When does a Dirac level dive? Critical couplings of the well 1/(1 + √r)

In the continuum in three dimensions (ħ = c = 1, unit mass), the radial Dirac equations are G′ + κG/r = (1 + E − V)F and F′ − κF/r = (1 − E + V)G. Here V = −ζf, with f = 1/(1 + √r). For κ = −1, 1 and −2, bound the ζ at which the lowest level reaches the lower continuum, E = −1. Errors are relative to that ζ.

Bounds are rounded outwards (lower ones down, upper ones up); bounds on L may have an extra margin. Errors come from the printed numbers.

At E = −1, eliminating F leaves the form ∫[(G′ + κG/r)²/(ζf) + (2 − ζf)G²] dr, which is positive until the level dives. Completing the square with any y(r) gives ζ ≥ inf L, where L = (2 + y′ − 2κy/r)/((1 + y²)f). Setting the form to zero for a trial G, with averages in G², gives ζ ≤ (1 + √(1 + PK))/P, with P = ⟨f⟩ and K = ⟨(G′/G + κ/r)²/f⟩. From a simple start, and with coefficients from convex optimization, each step adds the term that does best and can be rounded and proved in interval arithmetic, with near ties going to the shorter formula. A few of the others, picked by rank, are compared with it, using unrounded and uncertified optima. The tables give L at a few radii, the lower bound's error, and the time to round and prove it. Errors are measured from the middle of a validated node count's interval.

Take κ = −1.
1. With y = 0.4, L = (2 + 0.8/r)/(1.16f) ≥ 4.81, tightest at r ≈ 1.1.
2. Adding 1/(2 + r) removes 96% of the error. That gain would be 98% as large with e^(−0.5r) and 62% with r/(4 + r²). With y = 0.85 − 1.573/(2 + r), y′ + 2y/r = 1.7/r − 1.573(4 + r)/(r(2 + r)²) and L ≥ 5.102, tightest at r ≈ 0.48 and 1.8.
3. Adding r/√(4 + r²) removes 55% of the error. That gain would be 80% as large with r/(0.25 + r²) and 8.7% with r e^(−r). With y = 1.3 − 2.53/(2 + r) − 0.291r/√(4 + r²), y′ + 2y/r = 2.6/r − 2.53(4 + r)/(r(2 + r)²) − 0.582(6 + r²)/(4 + r²)^(3/2) and L ≥ 5.1093, tightest at r ≈ 0.27 and 1.5.
4. Adding r e^(−5r) removes 68% of the error. That gain would be 93% as large with r/√(1 + r²) and 80% with 1/(1 + r). With y = 1.38 − 2.71/(2 + r) − 0.3391r/√(4 + r²) + 0.091r e^(−5r), y′ + 2y/r = 2.76/r − 2.71(4 + r)/(r(2 + r)²) − 0.6782(6 + r²)/(4 + r²)^(3/2) + 0.091(3 − 5r)e^(−5r) and L ≥ 5.1134, tightest at r ≈ 0.41, 1.4 and 3.1.
A node count gives 5.11533 < ζ < 5.11534.
step | L(0.2) | L(0.71) | L(1.4) | L(2.3) | L(4) | error | time
1 | 7.49 | 4.97 | 4.84 | 5.09 | 5.69 | 6.0% | 8 ms
2 | 5.223 | 5.108 | 5.106 | 5.109 | 5.212 | 0.26% | 50 ms
3 | 5.1202 | 5.1214 | 5.1096 | 5.1129 | 5.1367 | 0.12% | 0.1 s
4 | 5.1407 | 5.1160 | 5.1134 | 5.1146 | 5.1183 | 0.038% | 0.2 s
G = r e^(−0.91r) has P ≈ 0.460180 and K = ⟨0.91²/f⟩ ≈ 1.84808, so ζ ≤ 5.130 (0.29%).

Take κ = 1.
1. With y = −0.4, L = (2 + 0.8/r)/(1.16f) ≥ 4.81, tightest at r ≈ 1.1.
2. Adding 1/√r removes 98% of the error. That gain would be 97% as large with 1/(0.5 + r). With y = 1.04 − 1.707/√r, y′ − 2y/r = −2.08/r + 4.2675/r^(3/2) and L ≥ 5.792, tightest at r ≈ 0.83 and 2.6.
3. Adding 1/(0.5 + r) removes 68% of the error. That gain would be 97% as large with r/(0.25 + r²). With y = 1.37 − 2.91/√r + 1.297/(0.5 + r), y′ − 2y/r = −2.74/r + 7.275/r^(3/2) − 5.188(1 + 3r)/(r(1 + 2r)²) and L ≥ 5.8067, tightest at r ≈ 1.2 and 3.5.
A node count gives 5.81349 < ζ < 5.81350.
step | L(0.3) | L(0.98) | L(1.8) | L(3) | L(5) | error | time
1 | 6.23 | 4.83 | 4.93 | 5.34 | 6.03 | 17% | 7 ms
2 | 6.130 | 5.796 | 5.802 | 5.796 | 5.909 | 0.37% | 60 ms
3 | 5.8871 | 5.8096 | 5.8105 | 5.8084 | 5.8210 | 0.12% | 0.1 s
G = r² e^(−1.1r) has P ≈ 0.412292 and K = ⟨(3/r − 1.1)²/f⟩ ≈ 2.31140, so ζ ≤ 5.8151 (0.028%).

Take κ = −2.
1. With y = 0.4, L = (2 + 1.6/r)/(1.16f) ≥ 5.82, tightest at r ≈ 1.9.
2. Adding ln(1 + r) removes 99% of the error. That gain would be 97% as large with 1/(5 + r). With y = 0.072 + 0.2922 ln(1 + r), y′ + 4y/r = 0.288/r + 0.2922(4 ln(1 + r)/r + 1/(1 + r)) and L ≥ 6.0289, tightest at r ≈ 1.4 and 3.6.
3. Adding r e^(−r) removes 75% of the error. That gain would be 72% as large with r/(0.01 + r²). With y = 0.049 + 0.30525 ln(1 + r) + 0.0287r e^(−r), y′ + 4y/r = 0.196/r + 0.30525(4 ln(1 + r)/r + 1/(1 + r)) + 0.0287(5 − r)e^(−r) and L ≥ 6.03073, tightest at r ≈ 1.9 and 5.4.
A node count gives 6.031330 < ζ < 6.031331.
step | L(0.7) | L(1.4) | L(2.2) | L(3.4) | L(5) | error | time
1 | 6.79 | 5.92 | 5.84 | 6.06 | 6.47 | 3.5% | 8 ms
2 | 6.0596 | 6.0292 | 6.0299 | 6.0290 | 6.0321 | 0.040% | 50 ms
3 | 6.03525 | 6.03084 | 6.03079 | 6.03137 | 6.03083 | 0.010% | 0.1 s
G = r² e^(−r) has P ≈ 0.400946 and K = ⟨1²/f⟩ = 1 + 315√2 √π/512 ≈ 2.54216, so ζ ≤ 6.0383 (0.12%). G = r^(5/2) e^(−1.2r) has P ≈ 0.398653 and K = ⟨(0.5/r − 1.2)²/f⟩ ≈ 2.44516, so ζ ≤ 6.0335 (0.036%).

The local and trial bounds alone prove that κ = −1 dives before κ = 1, and prove that κ = 1 dives before κ = −2.